Delsarte–Yudin and Cohn–Woo three-point bounds for 57 particles on the sphere S⁴ with the Riesz repulsion 1/r^(3/2)

N = 57 classical particles lie on the unit sphere in ℝ⁵, and r is the chord between two. The energy E sums 1/r^(3/2) over all 1596 pairs, and E₀ is its minimum.

Bounds are rounded outwards (lower ones down, upper ones up). The percentages that pairs and triples leave or close come from the printed bounds, and shares of the slack are rounded so that they add up.

With t = x·y = 1 − r²/2, a pair has f(t) = 1/(2 − 2t)^(3/4). The zonal polynomials of S⁴ are P₁ = t, P₂ = (5t² − 1)/4, P₃ = (7t³ − 3t)/4, P₄ = (21t⁴ − 14t² + 1)/8, P₅ = (33t⁵ − 30t³ + 5t)/8, P₆ = (429t⁶ − 495t⁴ + 135t² − 5)/64, … By the addition theorem, each structure factor S_k = 1 + (2/57) Σ_pairs P_k(t) is a sum of squares. For h = Σ c_k P_k,
E = 1624.5 c₀ − 28.5 h(1) + Σ_pairs (f − h) + 28.5 Σ_(k≥1) c_k S_k,
so E₀ ≥ 1624.5 c₀ − 28.5 h(1) if h ≤ f and c₁, c₂, … ≥ 0.

Where should h touch f? The uniform moments are ⟨t^j⟩ = 0, 1/5, 0, 3/35, 0, 1/21, 0, … If S₁ to S_m vanished, a particle's 56 partners would have Σ t^j = 57⟨t^j⟩ − 1 = −1, 52/5, −1, 136/35, −1, 12/7, −1, … up to j = m. Rule m, the Gauss or Radau quadrature for these sums, puts w partners at each root t of a polynomial. As f's derivatives are nonnegative, its Hermite interpolant there is an h ≤ f. Each has c_k ≥ 0, and proves E₀ ≥ 28.5 Σ w f. The last column is the rule's own 1 + Σ w P_(m+1)(t), which no real configuration can make negative. All entries are calculated from the unrounded t and w.
m | polynomial | t (w) | f(t) | lower bound | S_(m+1)
1 | 56t + 1 | −0.018 (56) | 0.5868 | 936 | −13
2 | (t + 1)(275t − 47) | −1 (9.03), 0.171 (46.97) | 0.3536, 0.6843 | 1007.1 | −14
3 | 255t² + 20t − 47 | −0.470 (26.61), 0.392 (29.39) | 0.4453, 0.8635 | 1060.9 | −5.0
4 | (t + 1)(329t² − 54t − 47) | −1 (2.51), −0.305 (30.47), 0.469 (23.02) | 0.3536, 0.4871, 0.9557 | 1075.28 | −4.4
5 | 259t³ + 70t² − 91t − 10 | −0.696 (10.66), −0.105 (27.76), 0.530 (17.58) | 0.4002, 0.5518, 1.048 | 1083.05 | −0.79
6 | (t + 1)(567t³ + 91t² − 189t − 13) | −1 (0.53), −0.631 (12.25), −0.068 (26.41), 0.538 (16.81) | 0.3536, 0.4120, 0.5662, 1.061 | 1083.76 | 2.2
At m = 7, 147t⁴ + 420t³ + 42t² − 140t − 13 has a root outside (−1, 1). Rule 6 has S₈ = 4.4, S₉ = −1.3, S₁₀ = −0.13, S₁₁ = 1.1, S₁₂ = 1.6. Imposing S_k ≥ 0 up to k = 22 gives 1083.95.

For an explicit h of degree 5, round the nodes to −0.7, −0.7, −0.1, −0.1, 0.5, 0.5 (doubled where h is tangent). Calculated unrounded and shown to 5 decimals, f's divided differences are
order 0: 0.39938, 0.39938, 0.55358, 0.55358, 1, 1
order 1: 0.1762, 0.257, 0.37744, 0.74403, 1.5
order 2: 0.13467, 0.20074, 0.61097, 1.25995
order 3: 0.11012, 0.34186, 1.08163
order 4: 0.19311, 0.61648
order 5: 0.3528
h = 0.39938 + 0.1762(t + 0.7) + 0.13467(t + 0.7)² + 0.11012(t + 0.7)²(t + 0.1) + 0.19311(t + 0.7)²(t + 0.1)² + 0.3528(t + 0.7)²(t + 0.1)²(t − 0.5)
= 0.59419 + 0.43771t + 0.3524t² + 0.41205t³ + 0.5812t⁴ + 0.3528t⁵
= 0.71449 + 0.6983 P₁ + 0.59189 P₂ + 0.41873 P₃ + 0.22141 P₄ + 0.08553 P₅.
Here f − h = (t + 0.7)²(t + 0.1)²(t − 0.5)² f⁽⁶⁾(ξ)/720 ≥ 0, h(1) = 2.73035 and E₀ ≥ 1082.8.

Could real particles follow rule 6? Call its shells A, B, C, D. The polynomials ℓ_a = Σ ℓ_ak P_k that are 1 on shell a and 0 on the others are −0.0173 − 0.18 P₁ − 0.2427 P₂ − 1.08 P₃, 0.2861 − 0.3224 P₁ + 1.7422 P₂ + 2.3507 P₃, 0.3802 − 0.5716 P₁ − 2.7472 P₂ − 1.7953 P₃, 0.351 + 1.074 P₁ + 1.2476 P₂ + 0.5246 P₃. Sums of their products would be uniform averages, so a pair in shell c, at t, would carry 57 Σ ℓ_ak ℓ_bk P_k(t)/n_k − ℓ_a(1)δ_bc − ℓ_b(1)δ_ac triangles with the other sides a and b, where n_k = 1, 5, 14, 30 counts harmonics. The table uses the unrounded t and ℓ, and takes each triangle on one of its sides.
ab on c | Gram determinant | count
AA on A | −4 | 0.711
AB on A | −2.66 | −1.898
AC on A | −1.14 | 2.215
AD on A | −0.213 | −1.496
BB on A | −1.593 | 5.34
BC on A | −0.488 | −7.368
BD on A | −0.009 | 16.178
CC on A | −0.018 | 29.117
CD on A | −0.221 | 2.441
DD on A | −1.158 | −0.312
BB on B | −0.698 | −0.781
BC on B | 0.145 | 4.51
BD on B | 0.343 | 7.29
CC on B | 0.587 | 13.71
CD on B | 0.353 | 8.506
DD on B | −0.343 | 0.313
CC on C | 0.986 | 10.256
CD on C | 0.706 | 8.202
DD on C | 0.377 | 4.614
DD on D | 0.443 | 8.346
The count is negative for AB on A, AD on A, BC on A, DD on A and BB on B. The count is positive, although a negative determinant forbids the triangle, for AA on A, AC on A, BB on A, BD on A, CC on A, CD on A and DD on B.

For three distinct particles x, y, z let u = x·y, v = x·z, p = y·z − uv and q = (1 − u²)(1 − v²). The zonal polynomials of the azimuths about x become Q₀ = 1, Q₁ = p, Q₂ = (4p² − q)/3, Q₃ = 2p³ − pq, Q₄ = (16p⁴ − 12p²q + q²)/5, Q₅ = (16p⁵ − 16p³q + 3pq²)/3, … Averaged over triples, M_k[i, j] = 55⟨u^i v^j Q_k⟩ + ⟨u^(i+j) (1 − u²)^k⟩ is positive semidefinite, by the same addition theorem, and the Gram determinant requires q ≥ p². A semidefinite program adds this up to total degree D, and interval arithmetic verifies its bound.
D | moments | nearest shells t (w) with w > 0.06, uncertified | lower bound | seconds
12 | 101 | …, −0.68 (7.6), −0.36 (8.2), −0.03 (22.2), 0.54 (16.3), 0.6 (0.1) | 1083.96 | 1.2
14 | 146 | …, −0.34 (8.3), −0.03 (20.6), 0.14 (1.5), 0.54 (16.2), 0.64 (0.1) | 1084.03 | 8.7
16 | 203 | …, −0.17 (10.8), 0.02 (15.1), 0.37 (0.5), 0.54 (15.7), 0.63 (0.1) | 1084.124 | 11

The best of 1000 numerical descents has, numerically, 11 kinds of site, with t from −0.943 to 0.626. Its verified energy gives 1084.124 ≤ E₀ ≤ 1085.058. Random positions average 1203.8, so the correlation energy (the amount that the upper bound saves) is 118.7. Pairs alone leave 0.93% of the correlation energy. Triples close 0.9% of that at D = 12, 7.2% at D = 14 and 15.7% at D = 16, leaving 0.79%.

At D = 16 the gain over pairs (uncertified) falls to 39% without M₁, 62% without M₂, 52% without M₃, 89% without M₄ and 91% without M₅. It stays above 95% without any one of q ≥ p² and M₀. These tests don't cover the other constraints. S₁ to S₁₀ are 0, 0, 0, 0.00020, 0, 0.0082, 2.9, 2.4, 0.37, 0 in the relaxed optimum (where 0 means under 10⁻⁴) and 3.0×10⁻⁷, 0.00015, 0.0021, 0.0034, 0.032, 0.22, 2.9, 1.9, 0.35, 0.63 in the trial. On the trial, the certificate's slack comes from penalized triangles (34%), M₄ (14%), M₂ (14%), M₃ (14%), M₅ (13%) and smaller terms (11%). No pair's slack can exceed the gap, so interval bounds on it show that a ground state has every r ≥ 0.34.